A two-dimensional exciton with Rashba coupling in both bands

In effective atomic units, H = ½p² + ½(σ_xp_y − σ_yp_x) + 0.2(τ_xp_y − τ_yp_x) − 1/r describes the relative motion at zero total momentum, with Pauli matrices σ and τ for the two carriers and no exchange. Enclose E, the lowest level with J_z = L_z + (σ_z + τ_z)/2 = 0 and even parity under x → −x combined with σ_xτ_x, in the 2D continuum.

Bounds are rounded outwards (lower ones down, upper ones up), and each ε up to which W ≥ 0 is proved is rounded down. Gaps and percentages come from the printed numbers.

The mirror parity makes the two helicities equal, so the couplings add. Without the attraction, H₀ has in this sector the lowest band ½p² − √((0.7p_y)² + (0.7p_x)²). Its minimum is at |p| = 0.7, where the energy is E₀ = −0.7²/2 = −0.245. Below, a label (m, spin) stands for its normalized projection on the mirror sector, so that m = 0 with ↑↓ has the spinor (|↑↓⟩ + |↓↑⟩)/√2.

Absorbing the coupling into a matrix gauge field costs at most (0.49 + 0.49)/2, so the diamagnetic inequality gives E ≥ −2 − 0.49 = −2.49. Giving 0.37p² to the attraction puts its lowest level in this sector, n = 1/2, at −2/0.74. Then the band of H₀ − 0.37p² starts at −0.7²/0.52 = −49/52. Together, E ≥ −3.646. From above, the trial function e^(−λr) with n, m, spin = 1/2, 0, ↑↓ has ⟨H⟩ = 0.5λ² − 2λ, and λ = 2 gives E ≤ −2.

To prove E ≥ ε, show that H − ε has no negative eigenvalue. For a share t of the kinetic energy, write H − ε = [t(p² + λ²)/2 − 1/r] + W. The bracket is diagonal in the Sturmians, which are Coulomb functions with the common exponent λ and ⟨1/r⟩ = 1. Its entries are tλn − 1, with n = radial nodes + |m| + ½, so only the first few are negative. If W ≥ 0, then W ≥ WP(PWP)⁻¹PW for any projector P (Aronszajn), and with P on a few Sturmians that leaves a finite matrix. For one function φ, with w = ⟨s, Wφ⟩ on each Sturmian s, the determinant changes sign, so that one negative eigenvalue is lifted, if ⟨φ, Wφ⟩ + Σw²/(tλn − 1) < 0. Sturmians left out of a table have w = 0.

Take t = 0.7, λ = 2.2 and ε = −2.521. Then the band of H₀ − 0.35p² starts at −0.7²/0.6 = −49/60. That is at least ε + tλ²/2 = −0.827, so W ≥ 0. For the single Sturmian φ with n, m, spin = 1/2, 0, ↑↓,
  Wφ = [0.33/r + 0.101 + ½(σ_xp_y − σ_yp_x) + 0.2(τ_xp_y − τ_yp_x)]φ.
The table has each operator's element between s and φ at λ = 1. By scaling, w is their sum with the weights 0.101/2.2 ≈ 0.045909, 0.5 and 0.2, plus 0.33 for s = φ.
s (n, m, spin) | overlap | σ_xp_y − σ_yp_x | τ_xp_y − τ_yp_x | w | tλn − 1 | w²/(tλn − 1)
1/2, 0, ↑↓ | 1/2 | 0 | 0 | 0.35295 | −0.23 | −0.54162
3/2, 0, ↑↓ | −1/2 | 0 | 0 | −0.022955 | 1.31 | 4.02e-4
3/2, 1, ↓↓ | 0 | √2/2 | √2/2 | 0.49497 | 1.31 | 0.18702
The last column and ⟨φ, Wφ⟩ = 0.35295 add up to −0.0012 < 0. That lifts the bracket's only negative entry, so E ≥ −2.521.

A mixture φ = Σ c·s does better, at t = 0.44, λ = 3 and ε = −2.46. Then the band of H₀ − 0.22p² starts at −0.7²/1.12 = −0.4375. That covers ε + tλ²/2 = −0.48. With ⟨X⟩ for ⟨s, Xφ⟩ at λ = 3,
  w = ⟨s, Wφ⟩ = 1.68·n·c − 2.04⟨1⟩ + 0.5⟨σ_xp_y − σ_yp_x⟩ + 0.2⟨τ_xp_y − τ_yp_x⟩.
s (n, m, spin) | c | ⟨1⟩ | ⟨σ_xp_y − σ_yp_x⟩ | ⟨τ_xp_y − τ_yp_x⟩ | w | tλn − 1 | w²/(tλn − 1)
1/2, 0, ↑↓ | 20 | 3.8333 | −2.8284 | −2.8284 | 7.0002 | −0.34 | −144.13
3/2, 0, ↑↓ | −3 | −4.83333 | 1.22474 | 1.22474 | 3.1573 | 0.98 | 10.172
3/2, 1, ↓↓ | −4 | −2.2887 | 14.142 | 14.142 | 4.4883 | 0.98 | 20.556
5/2, 0, ↑↓ | 0 | 1.000000 | 2.828427 | 2.828427 | −0.060101 | 2.3 | 0.00157
5/2, 1, ↓↓ | 1 | 1.9880 | −3.6742 | −3.6742 | −2.4275 | 2.3 | 2.5621
7/2, 0, ↑↓ | 0 | 0 | −1.22474 | −1.22474 | −0.85732 | 3.62 | 0.203
7/2, 1, ↓↓ | 0 | −0.47140 | 0 | 0 | 0.96166 | 3.62 | 0.255
Here Σ cw = 110.2 and the last column sums to −110.4. Their total is negative, so E ≥ −2.46.

Now P takes all Sturmians with n ≤ N. The upper bound is Rayleigh–Ritz's in the same shells, with its own λ, and both are checked in interval arithmetic.
N | functions | λ | t | lower | upper | gap/binding | seconds, given λ
1/2 | 1 | 2.2 | 0.7 | −2.519 | −2.00 | 0.23 | 0.007
3/2 | 3 | 2.2 | 0.689 | −2.4581 | −2.445 | 0.0059 | 0.009
5/2 | 5 | 2.2 | 0.688 | −2.455651 | −2.45504 | 2.8e-4 | 0.009
9/2 | 9 | 2.2 | 0.68 | −2.45556271 | −2.45556205 | 3.0e-7 | 0.007
The binding energy obeys 2.21056205 ≤ E₀ − E ≤ 2.21056271, and relative gaps use its lower end. The earlier lower bounds fall short of the best upper one by 1.6% (diamagnetic inequality), 54% (shared kinetic energy), 3.0% (one-function projection) and 0.20% (mixture).

Perturbation theory from −2 adds −0.49 (|m| = 1) at second order. Its total, −2.4900, is below the best lower bound by 1.6% of the binding energy.

At N = 5/2 and λ = 2.2, a small t leaves more Sturmians with tλn < 1, and a large t makes W ≥ 0 fail sooner:
t | 1/(tλ) | W ≥ 0 is proved up to ε = | lower
0.07 | 6.49 | −0.433 | none found
0.2 | 2.27 | −0.791 | −2.4609
0.4 | 1.14 | −1.377 | −2.45651
0.688 | 0.661 | −2.451 | −2.455651
0.84 | 0.541 | −3.565 | −3.57

The best Ritz function's moments (uncertified), with the first trial's in brackets, are ⟨1/r⟩ ≈ 4.05 (4.00), ⟨r⟩ ≈ 0.490 (0.500), ⟨σ_xp_y − σ_yp_x⟩ ≈ −1.23 (0), ⟨τ_xp_y − τ_yp_x⟩ ≈ −1.23 (0) and ⟨σ·τ⟩ ≈ 1.00 (1.00). The weights of abs(m) = 0 and 1 are 0.8751 and 0.1249.

Other levels, bounded the same way:
sector | level | lower | upper | level − E ≥ | ≤
J_z = 0, odd mirror parity | 1 | −2.0886 | −2.0885 | 0.3669 | 0.3671
J_z = 1 | 1 | −2.2895 | −2.2894 | 0.1660 | 0.1662
J_z = 2 | 1 | −0.6318 | −0.6317 | 1.8237 | 1.8239

The sector's lowest level of H + g(σ_xp_y − σ_yp_x) is concave in g, and its slope is the mean ⟨σ_xp_y − σ_yp_x⟩. So the chords between lower bounds at ±g and E ≤ −2.45556205 enclose that mean.
g | lower at g | lower at −g | mean ≥ | ≤
0.1 | −2.58497219 | −2.34022564 | −1.30 | −1.15
0.01 | −2.46788493 | −2.44338107 | −1.233 | −1.218
0.002 | −2.45801593 | −2.45311511 | −1.2270 | −1.2234